Two electrons in BeH₃⁵⁺, with neighbouring nuclei 0.4 bohr apart

Nuclei of charges 4, 1, 1 and 1 are fixed at the corners of a regular tetrahedron of edge 0.4 bohr. In atomic units and in the continuum, an electron has h = −∇²/2 − Σ Zₖ/rₖ. Bound the lowest level E of H = h₁ + h₂ + 1/r₁₂.

Final and intermediate bounds are rounded outwards (lower ones down, upper ones up). Gaps come from the printed bounds.

1. The united atom. Sharing the kinetic energy and the repulsion as 4/7, 1/7, 1/7, 1/7 makes H an average of ions of charge 7. Their bare ground state has ⟨r₁₂⟩ = 5/16, so Bazley's projection gives E ≥ −49 + min(16/5, 147/8) = −45.8.

2. The two lowest levels e₁ and e₂ of h. With K = (κ² − ∇²)/2, each 1/rₖ is K/κ on e^(−κrₖ) and at most K/(2κ) on its K-orthogonal complement (Coulomb Sturmians). In K's inner product their normalized overlap is S = (1 + κd)e^(−κd) at distance d. So h's nth level is at least −κ²/2 if Σ Zₖ + λₙ ≤ 2κ, where λₙ is the nth largest eigenvalue of SₖₗZₗ.
At κ = 5.75, S is at most 0.3309 (d = 0.4), and λ₁ is at most the largest row sum with the weights 1, 0.47, 0.47, 0.47:
nucleus 1: 4 + 1.41·0.3309 ≤ 4.467
nuclei 2, 3 and 4: 1 + (4.94·0.3309)/0.47 ≤ 4.478
As 7 + 4.478 ≤ 2·5.75, e₁ ≥ −5.75²/2 ≥ −16.54.
At κ = 4.47, S, rounded up by less than 0.001, is 0.467, and by interlacing λ₂ is at most the largest absolute row sum after removing nucleus 1:
nuclei 2, 3 and 4: 1 + 2·0.467 = 1.934
As 7 + 1.934 ≤ 2·4.47, e₂ ≥ −10.00. Without repulsion, E ≥ −2·16.54 = −33.08.

3. Projecting on the unknown orbital. With Δ = e₂ − e₁, the dipole sum rule limits each coordinate's variance in h's ground state to 1/(2Δ), so ⟨r₁₂⟩ ≤ √(3/Δ) for two electrons in it. Bazley's bound 2e₁ + min(√(Δ/3), Δ) rises with both levels, so their lower bounds may stand in.
E ≥ −2·16.54 + min(√(6.54/3), 6.54) ≥ −31.61.

4. A trial state. Put both electrons in e^(−s) at nucleus 1, with s = 4.2r. Its kinetic energy is (1/2)·4.2², its self-repulsion is (5/8)·4.2, and its potential is 4.2·v(s), with v = 1/s − (1/s + 1)e^(−2s).
Charge 4 at the centre: v = 1.
Charge 3 at distance 0.4: s = 1.68 and v ≥ 0.53982.
So E ≤ 4.2² − 8.4·(4 + 3·0.53982) + (5/8)·4.2 ≤ −26.93.

Result: −31.61 ≤ E ≤ −26.93. Relative to the trial state's total binding, 26.93, the gaps are 70.1% (united atom), 22.8% (no repulsion) and 17.4% (sum rule). A Gaussian basis gives e₁ ≈ −15.31 and e₂ ≈ −6.43 (uncertified), with which step 3 would give −28.90. Every triplet lies above −16.54 − 10.00 = −26.54, so at least 0.39 above E.

Second case. Nuclei of charges 4, 1, 1 and 1 are fixed at the corners of a regular tetrahedron of edge 0.6 bohr.

1. The united atom. As in the last case.

2. The two lowest levels e₁ and e₂ of h.
At κ = 5.56, S is at most 0.1543 (d = 0.6), and λ₁ is at most the largest row sum with the weights 1, 0.22, 0.22, 0.22:
nucleus 1: 4 + 0.66·0.1543 ≤ 4.102
nuclei 2, 3 and 4: 1 + (4.44·0.1543)/0.22 ≤ 4.115
As 7 + 4.115 ≤ 2·5.56, e₁ ≥ −5.56²/2 ≥ −15.46.
At κ = 4.28, S, rounded up by less than 0.001, is 0.274, and by interlacing λ₂ is at most the largest absolute row sum after removing nucleus 1:
nuclei 2, 3 and 4: 1 + 2·0.274 = 1.548
As 7 + 1.548 ≤ 2·4.28, e₂ ≥ −9.16. Without repulsion, E ≥ −2·15.46 = −30.92.

3. Projecting on the unknown orbital.
E ≥ −2·15.46 + min(√(6.3/3), 6.3) ≥ −29.48.

4. A trial state. Put both electrons in e^(−s) at nucleus 1, with s = 3.9r. Its kinetic energy is (1/2)·3.9², its self-repulsion is (5/8)·3.9, and its potential is 3.9·v(s), with v = 1/s − (1/s + 1)e^(−2s).
Charge 4 at the centre: v = 1.
Charge 3 at distance 0.6: s = 2.34 and v ≥ 0.41410.
So E ≤ 3.9² − 7.8·(4 + 3·0.41410) + (5/8)·3.9 ≤ −23.24.

Result: −29.48 ≤ E ≤ −23.24. Relative to the trial state's total binding, 23.24, the gaps are 97.1% (united atom), 33.0% (no repulsion) and 26.9% (sum rule). A Gaussian basis gives e₁ ≈ −13.12 and e₂ ≈ −6.40 (uncertified), with which step 3 would give −24.74.

Third case. Nuclei of charges 4, 1, 1 and 1 are fixed at the corners of a regular tetrahedron of edge 1.1 bohr.

1. The united atom. As in the last case.

2. The two lowest levels e₁ and e₂ of h.
At κ = 5.52, S is at most 0.0164 (d = 1.1), and λ₁ is at most the largest row sum with the weights 1, 0.022, 0.022, 0.022:
nucleus 1: 4 + 0.066·0.0164 ≤ 4.002
nuclei 2, 3 and 4: 1 + (4.044·0.0164)/0.022 ≤ 4.015
As 7 + 4.015 ≤ 2·5.52, e₁ ≥ −5.52²/2 ≥ −15.24.
At κ = 4.07, S, rounded up by less than 0.001, is 0.063, and by interlacing λ₂ is at most the largest absolute row sum after removing nucleus 1:
nuclei 2, 3 and 4: 1 + 2·0.063 = 1.126
As 7 + 1.126 ≤ 2·4.07, e₂ ≥ −8.29. Without repulsion, E ≥ −2·15.24 = −30.48.

3. Projecting on the unknown orbital.
E ≥ −2·15.24 + min(√(6.95/3), 6.95) ≥ −28.96.

4. A trial state. Put both electrons in e^(−s) at nucleus 1, with s = 3.7r. Its kinetic energy is (1/2)·3.7², its self-repulsion is (5/8)·3.7, and its potential is 3.7·v(s), with v = 1/s − (1/s + 1)e^(−2s).
Charge 4 at the centre: v = 1.
Charge 3 at distance 1.1: s = 4.07 and v ≥ 0.24533.
So E ≤ 3.7² − 7.4·(4 + 3·0.24533) + (5/8)·3.7 ≤ −19.04.

Result: −28.96 ≤ E ≤ −19.04. Relative to the trial state's total binding, 19.04, the gaps are 141% (united atom), 60.1% (no repulsion) and 52.1% (sum rule). A Gaussian basis gives e₁ ≈ −10.76 and e₂ ≈ −5.59 (uncertified), with which step 3 would give −20.21.